Weighted clusters for the spin-1/2 ring-exchange model on the stacked triangular kagome lattice, J = (1, 1, 1, 1), K = 0.05

Spins 1/2 sit on the infinite stacked triangular kagome lattice (identical layers directly above each other). Its 3D cell has nine sites (A1 to A3, B1 to B6), and B5(0,−1,0) is B5 shifted by (0,−1,0) cells. Each cell's 27 bonds form four symmetry classes:
class 1, J₁ = 1: A1–B1, A1–B3, A1–B5(0,−1,0), A1–B6(0,−1,0), A2–B1, A2–B2, A2–B4, A2–B5, A3–B2, A3–B3, A3–B4(−1,0,0), A3–B6(−1,0,0) (in a layer, making sheets)
class 2, J₂ = 1: B1–B2, B1–B3, B2–B3, B4–B5, B4–B6, B5–B6 (in a layer, making triangles)
class 3, J₃ = 1: A1–A1(0,0,1), A2–A2(0,0,1), A3–A3(0,0,1) (between layers, making chains)
class 4, J₄ = 1: B1–B1(0,0,1), B2–B2(0,0,1), B3–B3(0,0,1), B4–B4(0,0,1), B5–B5(0,0,1), B6–B6(0,0,1) (between layers, making chains)
H = Σ J Sᵢ·Sⱼ + K Σ R counts each bond once, with K = 0.05 and ħ = 1. Each cell has a term R on the rings B1–B1(0,0,1)–B2(0,0,1)–B2, B1–B1(0,0,1)–B3(0,0,1)–B3, B2–B2(0,0,1)–B3(0,0,1)–B3, B4–B4(0,0,1)–B5(0,0,1)–B5, B4–B4(0,0,1)–B6(0,0,1)–B6 and B5–B5(0,0,1)–B6(0,0,1)–B6. It is the cyclic permutation of the four spins plus its inverse. Bound the ground-state energy per site, e.

Bounds are rounded outwards (lower ones down, upper ones up). Unless stated otherwise, gaps and percentages come from the printed numbers.

Let c₁, c₂, c₃, c₄ be the means of ⟨S·S⟩ over each class and r that of ⟨R⟩ over the rings. Then e = (4/3)c₁ + (2/3)c₂ + (1/3)c₃ + (2/3)c₄ + (1/30)r. One bond has S·S = −3/4, 1/4 at total spin 0, 1, with levels −0.75, 0.25. R lies between −2 and 2. Term by term, e ≥ −3 × 0.75 − (2/3) × 0.1 > −2.3167.

Any state bounds e from above. These repeat a unit along the given cell vectors, perhaps with commuting or disjoint gates on top, so that interval arithmetic can evaluate them on the infinite lattice.
optimized unit | repeated by | e ≤
18 unentangled spins | (1,0,0) (0,1,0) (0,0,2) | −0.5 + 10⁻⁶
one 10-site and one 8-site cluster | (1,0,0) (0,1,0) (0,0,2) | −0.5939
one 10-site and one 8-site cluster joined by four 4-site and one 2-site gate | (1,0,0) (0,1,0) (0,0,2) | −0.6442

For Anderson's cluster bound, spread one cell's total couplings, 12 for c₁, 6 for c₂, 3 for c₃, 6 for c₄ and 0.3 for r, over the matching terms in a cluster, to make an operator W. Averaged over its symmetry copies, ⟨W⟩ = 9e in the ground state, so e ≥ λ/9 for its lowest eigenvalue λ. The weights can be tuned, and other terms added with weights that cancel over equivalent places, since neither changes that average. These are five of 37 clusters tried with tuned weights, each the best trade-off of bound and simplicity in its size range, except III, picked as a weaker contrast:
I, a square with four of its 14 neighbours: A1, B1, B1(0,0,1), A1(0,0,1), B3, B3(0,0,1), B1(0,0,−1), B1(0,0,2)
II, a class-1 bond with six of its nine neighbours and two further sites: A1, B1, B3, A2, A1(0,0,1), A1(0,0,−1), B1(0,0,1), B1(0,0,−1), B3(0,0,1), B3(0,0,−1)
III, a square with eight of its twelve neighbours: B1, B2, B2(0,0,1), B1(0,0,1), B3, B3(0,0,1), A2, A2(0,0,1), A1, A3, A1(0,0,1), A3(0,0,1)
IV, a class-1 bond with its nine neighbours and two further sites: A1, B1, B3, B2, A2, B6(0,−1,0), B5(0,−1,0), A1(0,0,1), A1(0,0,−1), B1(0,0,1), B1(0,0,−1), B3(0,0,1), B3(0,0,−1)
V, B1 with its six neighbours and nine further sites: B1, B2, B3, A3, A1, A2, B1(0,0,1), B1(0,0,−1), B2(0,0,1), B2(0,0,−1), B3(0,0,1), B3(0,0,−1), A1(0,0,1), A1(0,0,−1), A2(0,0,1), A2(0,0,−1)

The table has certified lower bounds on e, with the number of free weights in brackets. The gap is from a row's best bound to the best trial state's energy, relative to 0.6525, that state's depth below the infinite-temperature energy 1/120.
cluster | sites | bonds by class | equal weights | tuned weights | added pair terms | added four-site terms | gap | seconds
I | 8 | 4+2+1+4 | −0.9126 | −0.8730 (3) | −0.8608 (6) | −0.8452 (25) | 31% | 0.2
II | 10 | 7+3+2+4 | −0.8642 | −0.8057 (6) | −0.7976 (13) | −0.7940 (114) | 23% | 1
III | 12 | 12+6+3+3 | −0.9072 | none free | none free | none free | 40% | 0.1
IV | 13 | 10+6+2+4 | −0.8568 | −0.7599 (12) | −0.7525 (30) | not run | 17% | 3
V | 16 | 14+9+4+6 | −0.8069 | −0.7570 (9) | −0.7554 (25) | not run | 17% | 20
On IV, tuned weights close 46% of the gap from −0.8568 and added pair terms 3.5%. The 10 sites of II beat the 12 of III by 0.1132.

Number the sites of IV from 1 to 13. Each row's terms share its weight evenly.
for | terms | equal weight | mean in a ground state of that W | tuned weight
c₁ | 1–2 | 1.2 | −0.213 | 3.3
c₁ | 1–3 | 1.2 | −0.208 | 2.42
c₁ | 1–6 | 1.2 | 0.000 | 1.28
c₁ | 1–7 | 1.2 | 0.000 | 1.28
c₁ | 2–5 | 1.2 | −0.084 | 1.64
c₁ | 4–5 | 1.2 | −0.686 | 0.7
c₁ | 8–10, 9–11 | 2.4 | −0.334 | 0.72
c₁ | 8–12, 9–13 | 2.4 | −0.334 | 0.66
c₂ | 2–3 | 1 | −0.019 | 2.95
c₂ | 2–4 | 1 | 0.052 | 1.59
c₂ | 3–4 | 1 | −0.190 | 0.23
c₂ | 6–7 | 1 | −0.750 | 0.6
c₂ | 10–12, 11–13 | 2 | 0.060 | 0.63
c₃ | 1–8, 1–9 | 3 | −0.420 | 3
c₄ | 2–10, 2–11 | 3 | −0.459 | 4.87
c₄ | 3–12, 3–13 | 3 | −0.447 | 1.13
r | 2–10–12–3, 11–2–3–13 | 0.3 | 0.277 | 0.3
Equal weights let c₁ be −0.686 on 4–5 but 0.000 on the equivalent 1–6. Tuning gives these two terms the weights 0.70 and 1.3, and both means become −0.201 in a mixture of the tuned W's lowest states. For total Sᶻ = 1/2, 3/2, 5/2, 7/2, 9/2, W's lowest levels are −6.8404, −6.7708, −6.5519, −6.0990, −5.4940, and no other sector goes below the least of them. With these rounded weights, interval Cholesky factorization proves W ≥ −6.8404, so e ≥ −0.7601. The table's −0.7599 comes from a separate certificate, with the weights tuned to seven decimals.

That optimum still tells apart operators that the lattice makes equivalent. Added terms equalize the sets (a), (b) and (c) in turn, each the best of up to four tried, using ten of the 18 further free weights.
set | added terms | mean just before its turn | weight
(a) | S·S on 1–10, 1–11 | 0.139 | −0.525
(a) | S·S on 1–12, 1–13 | 0.112 | −1.945
(a) | S·S on 2–8, 2–9 | 0.136 | −0.051
(a) | S·S on 3–8, 3–9 | 0.129 | −0.172
(a) | S·S on 5–10, 5–11 | 0.158 | 1.125
(a) | S·S on 6–8, 6–9 | 0.148 | 0.784
(a) | S·S on 7–8, 7–9 | 0.148 | 0.784
(b) | S·S on 2–12, 2–13 | 0.099 | −0.787
(b) | S·S on 3–10, 3–11 | 0.101 | 0.001
(b) | S·S on 4–10, 4–11 | 0.129 | 0.741
(b) | S·S on 4–12, 4–13 | 0.114 | 0.045
(c) | S·S on 1–4 | 0.206 | 0.301
(c) | S·S on 3–5 | 0.180 | −0.301
The 17 earlier weights are now 3.93, 2.223, 1.526, 1.526, 2.005, 0.372, 0.248, 0.17, 2.856, 1.819, 0.255, 0.368, 0.702, 3, 5.017, 0.983, 0.3. With this rounding, W ≥ −6.7744, so e ≥ −0.7528, a gain of 0.0073. With unrounded weights, the three steps bring 69%, 24% and 7% of the gain. The table's −0.7525 comes from a separate certificate, with all 30 free weights tuned to seven decimals.

The best lower bound is the table's entry for IV with added pair terms, whose certificate isn't printed. So −0.7525 ≤ e ≤ −0.6442, which is 0.1442 to 0.2525 below the unentangled state's −0.5.
uncertified mean | optimum of cluster IV | best trial state | difference × coefficient in e
c₁ | −0.2010 | −0.1523 | 0.0649
c₂ | −0.1405 | −0.1540 | −0.0090
c₃ | −0.3776 | −0.3457 | 0.0106
c₄ | −0.4039 | −0.3426 | 0.0409
r | 0.1275 | 0.1518 | 0.0008
The last column adds up to 0.1082, which differs from cluster IV's gap of 0.1083 owing to rounding.

Retuning cluster IV, without added terms, at other values of K gives these bounds, beside some of its uncertified means:
K | e ≥ | r
−0.55 | −1.1203 | 1.33
−0.35 | −0.9599 | 1.07
−0.15 | −0.8300 | 0.84
0.25 | −0.8644 | −1.42
0.45 | −1.0762 | −1.69
0.85 | −1.5516 | −1.84
Used as a trial state at another K, the original ground state has energy e + ((2/3)r)(K − 0.05), which can't be below that row's bound. Since e ≤ −0.6442, K = 0.45 gives r ≥ (−1.0762 + 0.6442)/(4/15) ≥ −1.620 and K = −0.35 gives r ≤ (−0.9599 + 0.6442)/(−4/15) ≤ 1.184.